An electron in a fourfold-symmetric island with 13 facets

In nm, the crystal is cut out by z ≥ 0, x ≤ 4, x + y ≤ 6 and x + y + 3z ≤ 11, with their images under x → −x, y → −y and x ↔ y. Bound the lowest eigenvalue λ of the continuum −∇² with hard walls, and the confinement energy 38.1λ/m meV for an effective mass of m = 0.13 electron masses.

Bounds are rounded outwards (lower ones down, upper ones up). Gaps, percentages and energies in meV come from the printed bounds.

facet | copies | corners | area | distance from (0, 0, 3/2) | copies×area/distance
z = 0 | 1 | (−4, −2, 0), (−2, −4, 0), (2, −4, 0), (4, −2, 0), (4, 2, 0), (2, 4, 0), (−2, 4, 0), (−4, 2, 0) | 56 | 3/2 | 112/3
x = 4 | 4 | (4, −2, 0), (4, 2, 0), (4, 2, 5/3), (4, 0, 7/3), (4, −2, 5/3) | 8 | 4 | 8
x + y = 6 | 4 | (4, 2, 0), (2, 4, 0), (2, 4, 5/3), (4, 2, 5/3) | 10√2/3 | 3√2 | 40/9
x + y + 3z = 11 | 4 | (0, 0, 11/3), (4, 0, 7/3), (4, 2, 5/3), (2, 4, 5/3), (0, 4, 7/3) | 14√11/3 | 13√11/22 | 1232/39

The volume is 28 + 128/3 + 80/3 + 364/9 = 1240/9, and a ball of that volume has a lower level (Faber–Krahn), so λ ≥ 0.9614. A trial state that is constant on scaled copies of the surface gives λ ≤ π²Σ(area/distance)/(3×volume) ≈ π²×81.368/(3×137.78), at most 1.943.

The section at height z has the area S = 56 for 0 ≤ z ≤ 5/3, 46 + 36z − 18z² for 5/3 ≤ z ≤ 7/3 and 242 − 132z + 18z² for 7/3 ≤ z ≤ 11/3. By Faber–Krahn in the plane it costs at least V = (2.4048255…)²π/S, so the lowest level of −f″ + Vf is a lower bound. With each slab's least V, integrate −f″ + Vf = 1.23f downwards from f(11/3) = 0:

down to z | largest S | V ≥ | −f′/f
3.6 | 0.08000 | 227 | 19.7
3.4 | 1.280 | 14.1 | 5.00
3.2 | 3.920 | 4.63 | 2.89
3 | 8.000 | 2.27 | 1.97
2.8 | 13.52 | 1.34 | 1.43
2.6 | 20.48 | 0.887 | 1.06
2.4 | 28.88 | 0.629 | 0.772
2.2 | 38.08 | 0.477 | 0.536
2 | 46.00 | 0.394 | 0.331
1.8 | 52.48 | 0.346 | 0.142
1.6 | 56.00 | 0.324 | −0.040
1.4 | 56.00 | 0.324 | −0.225
1.2 | 56.00 | 0.324 | −0.428
1 | 56.00 | 0.324 | −0.669
0.8 | 56.00 | 0.324 | −0.986
0.6 | 56.00 | 0.324 | −1.46
0.4 | 56.00 | 0.324 | −2.34
0.2 | 56.00 | 0.324 | −4.78
0 | 56.00 | 0.324 | −157

With no node, λ ≥ 1.23. Among states even under x → −x and y → −y, Liu's Crouzeix–Raviart bound (9210 faces) puts the first two levels above 1.38 and 2.46. Given the second, Lehmann–Goerisch turns each Ritz upper bound into a lower one, here with polynomials on 78 tetrahedra:

degree | functions | lower | upper | gap/upper | time
2 | 98 | 1.47 | 1.61 | 8.7% | 20 ms
3 | 336 | 1.5496 | 1.5546 | 0.32% | 50 ms
4 | 804 | 1.55218 | 1.55314 | 0.062% | 0.1 s
6 | 2742 | 1.55274 | 1.55292 | 0.012% | 0.7 s

With 1.55274 ≤ λ ≤ 1.55292, the energy is 455.072 to 455.126 meV, of which Faber–Krahn proves 62% and the slices 79%. The lowest level that is odd under x → −x lies in [2.2917, 2.2934], by the same method, so it is 216.51 to 217.08 meV higher.